Necessary and sufficient conditions for the parabolic well to bind

In the continuum in three dimensions, H = −∇² − g v(r) (ħ = 1, mass ½), with v(r) = 1 − r² for r < 1 and v = 0 beyond. For angular momenta ℓ = 0, 1, 2, 3, 5, 7 and 8, bound the coupling at which the first bound state appears.

Bounds and their coefficients are rounded outwards (lower bounds down, sufficient couplings up). The table of lower bounds and the errors come from the printed numbers.

With t = ln r and λ = ℓ + ½, a sector binds exactly when some w(t), which stands for √r times the radial function, has ∫(w′² + λ²w²) dt < g∫q w² dt, where q = r²v. Hölder's inequality and the sharp Sobolev inequality on the line then require g^p I(p) ≥ C(2λ)^(2p−1), with I(p) = ∫q^p dt and C = p^p Γ(p)²/((p − 1)^(p−1) Γ(2p)) (Glaser–Martin–Grosse–Thirring). p = 1 is Bargmann's condition.

I(1) = ∫₀¹ [r − r³] dr = 1/2 − 1/4 = 1/4 = 0.25, so g ≥ 8λ
I(5/4) ≈ 0.154506, so g ≥ 11.486λ^(6/5)
I(3/2) ≈ 0.0981748, so g ≥ 11.999λ^(4/3)
I(2) = ∫₀¹ [r³ − 2r⁵ + r⁷] dr = 1/4 − 1/3 + 1/8 = 1/24 ≈ 0.0416667, so g ≥ 11.313λ^(3/2)
I(3) = ∫₀¹ [r⁵ − 3r⁷ + 3r⁹ − r¹¹] dr = 1/6 − 3/8 + 3/10 − 1/12 = 1/120 ≈ 0.00833333, so g ≥ 9.5244λ^(5/3)
I(4) = ∫₀¹ [r⁷ − 4r⁹ + 6r¹¹ − 4r¹³ + r¹⁵] dr = 1/8 − 2/5 + 1/2 − 2/7 + 1/16 = 1/560 ≈ 0.00178571, so g ≥ 8.3471λ^(7/4)
I(6) = ∫₀¹ [r¹¹ − 6r¹³ + 15r¹⁵ − 20r¹⁷ + 15r¹⁹ − 6r²¹ + r²³] dr = 1/12 − 3/7 + 15/16 − 10/9 + 3/4 − 3/11 + 1/24 = 1/11088 ≈ 0.0000901876, so g ≥ 7.0454λ^(11/6)
p → ∞ is Hardy's bound. q peaks at r ≈ 0.707, where dq/dr = 2r − 4r³ vanishes, and q ≤ 0.25 gives g ≥ 4λ².

The resulting lower bounds on g are:
ℓ | p = 1 | 5/4 | 3/2 | 2 | 3 | 4 | 6 | ∞
0 | 4.00 | 4.99 | 4.76 | 3.99 | 2.99 | 2.48 | 1.97 | 1.00
1 | 12.0 | 18.6 | 20.6 | 20.78 | 18.7 | 16.9 | 14.8 | 9.00
2 | 20.0 | 34.4 | 40.7 | 44.7 | 43.8 | 41.4 | 37.7 | 25.0
3 | 28.0 | 51.6 | 63.7 | 74.0 | 76.8 | 74.7 | 70.0 | 49.0
5 | 44.0 | 88.8 | 116 | 145 | 163.2 | 164.8 | 160.4 | 121
7 | 60.0 | 128 | 176 | 232 | 273 | 283.7 | 283.2 | 225
8 | 68.0 | 149 | 208 | 280 | 337 | 353.1 | 356.3 | 289

As v never rises, the s wave also needs √g ∫√v dr ≥ π/2 (Calogero–Cohn), and ∫√v dr ≈ 0.7853982 gives g ≥ 3.99. Martin's s-wave condition is g² ∫v dr ∫r²v dr ≥ 1. Here ∫v dr = 1 − 1/3 = 2/3 ≈ 0.666667 and ∫r²v dr = 1/3 − 1/5 = 2/15 ≈ 0.133333, so g ≥ 3.35.

Any trial w gives a sufficient coupling, the left side's integral over the right's. Calogero's has a kink at r = R, and the Sobolev optimizers are smooth.
ℓ = 0: √min(r/R, R/r) with R = 0.58 gives 1/0.17749, or 5.64. √sech(ln(r/0.52)) gives (3π/8)/0.224807, or 5.25.
ℓ = 1: min(r/R, R/r)^(3/2) with R = 0.62 gives 3/0.11128, or 27.0. sech(3 ln(r/0.57)/2) gives 4/0.182215, or 21.96.
ℓ = 2: min(r/R, R/r)^(5/2) with R = 0.64 gives 5/0.080217, or 62.4. sech(5 ln(r/0.61)/2) gives (20/3)/0.142650, or 46.74.
ℓ = 3: min(r/R, R/r)^(7/2) with R = 0.66 gives 7/0.062295, or 112.4. sech²(7 ln(r/0.61)/4) gives (56/5)/0.140671, or 79.62.
ℓ = 5: min(r/R, R/r)^(11/2) with R = 0.68 gives 11/0.042604, or 259. sech³(11 ln(r/0.63)/6) gives (704/35)/0.119010, or 169.1.
ℓ = 7: min(r/R, R/r)^(15/2) with R = 0.69 gives 15/0.032146, or 467. sech³(5 ln(r/0.65)/2) gives (192/7)/0.0946068, or 290.0.
ℓ = 8: min(r/R, R/r)^(17/2) with R = 0.69 gives 17/0.028586, or 595. sech³(17 ln(r/0.66)/6) gives (1088/35)/0.0855236, or 363.5.

A validated node count gives the true thresholds, and relative errors are measured from the middle of its interval. The table has them for the better upper bound and for the best finite p above. Its last columns share out the latter's loss, unless that is negligible, between the two inequalities, in the true state (uncertified).
ℓ | between | upper bound's error | p | its error | Hölder's share | Sobolev's
0 | 5.121 and 5.122 | 2.5% | 5/4 | 2.6% | 87% | 13%
1 | 21.679 and 21.680 | 1.3% | 2 | 4.1% | 81% | 19%
2 | 46.297 and 46.298 | 0.96% | 2 | 3.5% | 79% | 21%
3 | 78.850 and 78.851 | 0.98% | 3 | 2.6% | 76% | 24%
5 | 167.68 and 167.69 | 0.84% | 4 | 1.7% | 72% | 28%
7 | 288.21 and 288.22 | 0.62% | 4 | 1.6% | 72% | 28%
8 | 360.40 and 360.41 | 0.86% | 6 | 1.1% | 63% | 37%